Density-matrix conditions for a 12-site piece of the triangular lattice in the attractive Hubbard model

The sites, with one orbital each, lie on a triangular grid:

 1   2   3       4   5   6
   7       8   9  10
        11  12

The 16 nearest-neighbour bonds are 1–2–3, 4–5–6, 8–9–10, 11–12, 1–7, 2–7, 3–8, 4–9, 4–10, 5–10, 8–11, 8–12 and 9–12. The Hamiltonian is H = −t Σ hᵢⱼ + U Σ nᵢ↑nᵢ↓, where hᵢⱼ = Σσ (c†ᵢσ cⱼσ + h.c.) hops along a bond. Here t = 1 and U = −2, so energies are in units of t.

We bound E₀, the lowest energy of this finite lattice model with 12 electrons and any spin, by minimizing ⟨H⟩ under conditions that every two-electron density matrix obeys. The dual solutions are verified in interval arithmetic.

Bounds are rounded outwards (lower ones down, upper ones up, after a tiny safety margin that can shift even round values). Gaps, gains and their percentages come from the printed numbers.

The one-electron levels are −3.086, −2.283, −2.052, −0.659, −0.461, 0.384, 1 (three times), 1.270, 1.733 and 2.154, so 12 free electrons close a shell below a gap of 0.616. The best determinant found gives E₀ ≤ −23.0782 and a Lanczos vector of spin 0 over 853,776 determinants gives E₀ ≤ −23.6170, a correlation energy of 0.5388.

Averaged over spin rotations and the four permutations of the sites that preserve H, the one- and two-electron density matrices have 2967 distinct entries, which fix ⟨H⟩ and are tied by ⟨Σnᵢ⟩ = 12 and ⟨c†c(Σnᵢ − 12)⟩ = 0. Condition D asks for ⟨A†A⟩ ≥ 0 for every combination A of products cc, which gives blocks of 78 singlet and 66 triplet pairs. Alone, it lets all 66 electron pairs take the ground state of two electrons with the one-body terms divided by 11. That energy is at least −2.0588 for a singlet and −0.4881 for a triplet, so E₀ ≥ 66×(−2.0588) = −135.8808. This puts 4.63 electrons in one orbital.

Q does the same for c†c†, and G for c†c less a constant, with 144 charge and 144 spin operators. T1 and T2 ask for ⟨A†A + AA†⟩ ≥ 0 with A made of ccc or of c†cc, in which three-electron terms cancel. Here their terms lie on at most two sites or on one of the 21 connected triples. Symmetry splits the blocks further.

conditions | largest block | seconds | E₀ ≥ | gap/correlation energy
DQ | 57 | 6.4 | −132.001 | 20116%
DG | 102 | 16 | −23.895 | 52%
DQG | 102 | 17 | −23.7519 | 25%
DQG + T1 | 121 | 25 | −23.7388 | 23%
DQG + T2 terms within a bond | 102 | 16 | −23.7512 | 25%
DQG + T2 terms on any two sites | 286 | 31 | −23.7041 | 16%
DQG + T1 + T2 | 373 | 45 | −23.6626 | 8.5%

The optima found violate the missing conditions by these lowest eigenvalues, for A with a unit vector of coefficients over distinct products of spin orbitals.

optimum | Q (singlet, triplet) | G (charge, spin) | T1 (spin ½, 3/2) | T2 (spin ½, 3/2)
D | −2.6, −2.6 | −17, −23 | −3.5, −3.3 | −23, −23
DQ | imposed | −0.26, −5.0 | −0.50, −0.50 | −5.0, −5.0
DG | −0.036, −0.010 | imposed | −0.027, −0.0015 | −0.058, −0.028
DQG | imposed | imposed | −0.010, −0.0024 | −0.018, −0.0074
DQG + T1 | imposed | imposed | imposed | −0.012, −0.0068

A most violated T2 operator at the DQG optimum has 3%, 65% and 32% of its weight on one, two and three sites. Of the 0.0893 that T1 and T2 gain together, T1 alone brings 15% and T2 within bonds 1%. Taking one block out of DQG lowers its unrounded bound by 108.248 for G's spin block, 0.077 for Q's singlets, 0.019 for G's charge block, 0.017 for D's singlets and 0.002 for Q's triplets, and by under 0.001 for D's triplets. Some of the uncertified optimal moments compare with the symmetry-averaged trial state's as follows.

moment | DQ | DQG | all five | trial state
⟨n₁⟩ | 1.000 | 0.771 | 0.765 | 0.761
⟨n₂⟩ | 1.000 | 0.741 | 0.734 | 0.723
⟨n₃⟩ | 1.000 | 1.502 | 1.522 | 1.537
⟨n₄⟩ | 1.000 | 0.705 | 0.705 | 0.702
⟨n₅⟩ | 1.000 | 0.959 | 0.949 | 0.936
⟨n₁↑n₁↓⟩ | 5.500 | 0.220 | 0.214 | 0.209
⟨n₂↑n₂↓⟩ | 5.500 | 0.200 | 0.184 | 0.176
⟨n₃↑n₃↓⟩ | 5.500 | 0.615 | 0.620 | 0.626
⟨n₄↑n₄↓⟩ | 5.500 | 0.187 | 0.182 | 0.177
⟨n₅↑n₅↓⟩ | 5.500 | 0.303 | 0.289 | 0.279
⟨h₁₂⟩ | 0.000 | 1.045 | 1.054 | 1.062
⟨h₁₇⟩ | 0.000 | 1.416 | 1.424 | 1.433
⟨h₂₃⟩ | 0.000 | 1.048 | 1.048 | 1.041
⟨h₃₈⟩ | 0.000 | 1.011 | 1.010 | 1.000
⟨h₄₅⟩ | 0.000 | 0.954 | 0.959 | 0.972
⟨S₁·S₂⟩ | 0.000 | −0.084 | −0.088 | −0.091
⟨S₁·S₇⟩ | 0.000 | −0.138 | −0.142 | −0.146
⟨S₂·S₃⟩ | 0.000 | −0.077 | −0.083 | −0.084
⟨S₃·S₈⟩ | 0.000 | −0.072 | −0.077 | −0.078
natural occupation 5 | 1.000 | 1.934 | 1.935 | 1.940
natural occupation 6 | 1.000 | 1.863 | 1.869 | 1.900
natural occupation 7 | 1.000 | 0.099 | 0.098 | 0.085
natural occupation 8 | 1.000 | 0.063 | 0.054 | 0.044

As the electron number N varies, the first three rungs give these lower bounds.

N | best determinant | trial spin | E₀ ≤ | DQ | DG | DQG | last gap/correlation energy
8 | −19.131 | 0 | −19.651 | −58.843 | −19.795 | −19.750 | 19%
9 | −20.089 | 1/2 | −20.626 | −74.512 | −21.113 | −21.038 | 77%
10 | −21.638 | 0 | −22.227 | −92.006 | −22.402 | −22.342 | 20%
11 | −22.100 | 1/2 | −22.629 | −111.244 | −23.195 | −23.041 | 78%
12 | −23.0782 | 0 | −23.6170 | −132.001 | −23.895 | −23.7519 | 25%
13 | −22.915 | 1/2 | −23.417 | −113.786 | −24.316 | −24.046 | 125%
14 | −23.706 | 0 | −24.180 | −96.401 | −24.597 | −24.326 | 31%